Weighted cluster bounds for the Hubbard model with correlated hopping on the kagome lattice at n = 1

Spin-½ electrons move on an infinite two-dimensional lattice with sites A, B and C in each cell. Each cell's bonds, with the far end's cell offset in brackets, are A–B, A–C, B–C, B–A(1,0), C–A(0,1), B–C(1,−1). Each site has four bonds.

  H = Σ_bonds [−t T_ij + κ(X_ij + X_ji)] + Σ_sites U d_i,

with T_ij = Σ_σ (c†_iσ c_jσ + h.c.), n_i = n_i↑ + n_i↓, d_i = n_i↑ n_i↓ and X_ij = Σ_σ (c†_iσ c_jσ + h.c.) n_i,−σ. Here t = 1, κ = 0.2 and U = 8. There is n = 1 electron per site, and e is the ground-state energy per site. How well do clusters of 2 to 9 sites bound e from below?

Bounds are rounded outwards (lower ones down, upper ones up), and levels are rounded down unless marked “about”. Unless stated otherwise, gaps and percentages come from the printed numbers.

Single bonds. Sharing each site's terms equally among its bonds writes H as a sum of two-site operators h.
  6 per cell: h = −T_12 + 0.2(X_12 + X_21) + 2(d_1 + d_2). Its covalent and even ionic singlets form [[0, −1.6], [−1.6, 2]]. With N = 0 to 4 electrons the lowest levels are 0, −1, 1 − 0.2√89 ≥ −0.8868, 1.4 and 4.
A bond holds N = 2 on average, and that level lies on the levels' lower convex hull, so e ≥ 2 × [−0.8868] = −1.7736.

Upper bounds come from trial states. Uncorrelated sites, filled at random so as to minimize just the on-site terms, have energy 0. A Hartree–Fock state (local spins up to 0.47, hardly any net spin) gives e ≤ −0.2321. Separate strips holding 8/9 of the bonds, in matrix-product states of bond dimension 120, give e ≤ −0.2652. A gap is the distance from a lower bound to −0.2652, relative to the energy 0.2652 gained over the uncorrelated sites.

Anderson's clusters. Averaging a ground state over the lattice's symmetries keeps its energy and gives equivalent terms equal means. All sites are equivalent. So if a cluster operator h has the same total coefficient, for each type of term, as one cell of H − μ Σ n_i, then 3e − 3μ = ⟨h⟩, which is at least the lowest level λ of h over all sectors of particle number and Sᶻ. Each bound has its own best μ, and a cluster's means refer to a mixture of the lowest states of h with the right density. The table gives the lower bound on e when each total is shared equally, and when the shares are optimized. Sites are named by position, so B10 is site B of cell (1,0).
row | sites | shape | bonds | largest sector | equal weights | optimized | gap | seconds
(a) | A00 B00 C00 | triangle | 3 | 9 | −0.5545 | −0.5545 | 109% | <0.1
(b) | A00 B00 C00 A01 | triangle, one dangling site | 4 | 36 | −0.7060 | −0.4980 | 88% | 0.2
(c) | A01 B01 C01 C10 A11 | two triangles | 6 | 100 | −0.4908 | −0.4179 | 58% | 0.2
(d) | A01 B01 C01 A02 C10 A11 | two triangles, one dangling site | 7 | 400 | −0.5744 | −0.4116 | 55% | 2
(e) | A01 B01 C01 A10 B10 C10 A11 | three triangles | 9 | 1225 | −0.4644 | −0.3817 | 44% | 2
(f) | A01 B01 C01 A02 B02 C10 A11 C11 | two triangles, 6-ring | 10 | 4900 | −0.5449 | −0.4045 | 53% | 21
(g) | A01 B01 C01 A02 C10 A11 B11 C11 | three triangles, one dangling site | 10 | 4900 | −0.5232 | −0.3794 | 43% | 21
(h) | A01 B01 C01 A10 B10 C10 A11 B11 C11 | four triangles | 12 | 15876 | −0.4497 | −0.3508 | 32% | 37
With equal weights (b), (d), (f) and (g) each lose to some smaller cluster. Optimized, (c) with 5 sites beats every equal-weight row.

Number the sites as listed, from 1. Row (b) has bonds 12 13 23 34. Its optimized weights, at μ = 5.41, round to
  h = −1.86 T_12 − 4.29(T_13 + T_23)/2 + 0.15 T_34 + 1.57(X_12 + X_21)/2 + 2.14(X_13 + X_23)/2 + 0.18(X_31 + X_32)/2 − 1.01 X_34 − 0.48 X_43 + 10.71(d_1 + d_2)/2 + 13.14 d_3 + 0.15 d_4 − 10.7(n_1 + n_2)/2 − 5.61 n_3 + 0.08 n_4.
With 0, 1, 2, … electrons the lowest levels are about 0.00, −9.55, −16.18, −17.727, −17.725, −17.723, −17.42, −16.46, −8.46. The proved minimum gives e ≥ [−17.7268 + 5.41 × 3]/3 ≥ −0.4990. A separate certificate, not shown, has less rounded coefficients, and its own minimum over all particle numbers gives −0.4980.

Row (c) has bonds 12 13 23 24 25 45. Its optimized weights, at μ = 4.09, round to
  h = −4.03(T_12 + T_23 + T_24 + T_25)/4 − 1.97(T_13 + T_45)/2 + 1.6(X_12 + X_32 + X_42 + X_52)/4 + 2.59(X_13 + X_31 + X_45 + X_54)/4 − 1.79(X_21 + X_23 + X_24 + X_25)/4 + 9.26(d_1 + d_3 + d_4 + d_5)/4 + 14.74 d_2 − 7.55(n_1 + n_3 + n_4 + n_5)/4 − 4.72 n_2.
The levels are about 0.00, −6.01, −10.07, −12.34, −13.525, −13.524, −13.525, −13.23, −12.64, −11.02, −0.54. The proved minimum gives e ≥ [−13.5249 + 4.09 × 3]/3 = −0.4183. A separate certificate with less rounded coefficients gives −0.4179.

Row (e) has bonds 12 13 23 26 27 45 46 56 67. In its certificate, at μ = 4.55, h is the sum over rows of the coefficient times the average of the operators.
operators | equal share | mean at equal shares (uncertified) | optimized coefficient, rounded
T_ij, total −6:
  T_12, T_23, T_46, T_56 | 4/9 | 0.56 | −2.56
  T_13, T_45 | 2/9 | 0.56 | −0.93
  T_26 | 1/9 | 0.36 | −0.99
  T_27, T_67 | 2/9 | 0.69 | −1.52
d_i, total 24:
  d_1, d_3, d_4, d_5 | 4/7 | 0.05 | 4.07
  d_2, d_6 | 2/7 | 0.07 | 17.66
  d_7 | 1/7 | 0.05 | 2.27
X_ij, total 2.4:
  X_12, X_32, X_46, X_56 | 2/9 | 0.31 | 0.6
  X_13, X_31, X_45, X_54 | 2/9 | 0.30 | 1.24
  X_21, X_23, X_64, X_65 | 2/9 | 0.27 | 0.19
  X_26, X_62 | 1/9 | 0.19 | −0.15
  X_27, X_67 | 1/9 | 0.35 | 0.17
  X_72, X_76 | 1/9 | 0.35 | 0.35
n_i, total −13.65:
  n_1, n_3, n_4, n_5 | 4/7 | 1.01 | −3.27
  n_2, n_6 | 2/7 | 0.99 | −9
  n_7 | 1/7 | 1.00 | −1.38
The levels are about 0.00, −5.92, −10.44, −12.08, −13.47, −14.45, −14.795, −14.795, −14.791, −14.764, −14.43, −13.74, −12.70, −8.85, −3.30. The proved minimum gives e ≥ [−14.7951 + 4.55 × 3]/3 = −0.3817. Equal weights let ⟨T_27⟩ exceed ⟨T_26⟩ by 0.33, and the optimum brings both to about 0.51.

Reweighting (e) gains 0.0827, or 42% of its gap at equal weights. By the unrounded bounds of separate runs, reweighting only X_ij gives 7% of that gain, only T_ij gives 6%, only d_i gives 4% and only n_i gives 1%. Reweighting all but X_ij gives 98%, all but T_ij gives 97%, all but d_i gives 13% and all but n_i gives 86%.

The gap 0.1165 of (e) splits among the terms of H by the difference of their uncertified means:
term | coefficient per site | mean in the bound | in the best trial state | part of the gap
T_ij | −2 | 0.51395 | 0.32496 | 0.3780
d_i | 8 | 0.05456 | 0.03132 | −0.1859
X_ij | 0.8 | 0.26222 | 0.16765 | −0.0757
These approximate parts add up to 0.1164.

Result: −0.3508 ≤ e ≤ −0.2652, a gap of 32%. The lower bound comes from row (h), by a separate certificate that is not shown. The best mean-field energy found, −0.2321, is too high by 0.0331 to 0.1187.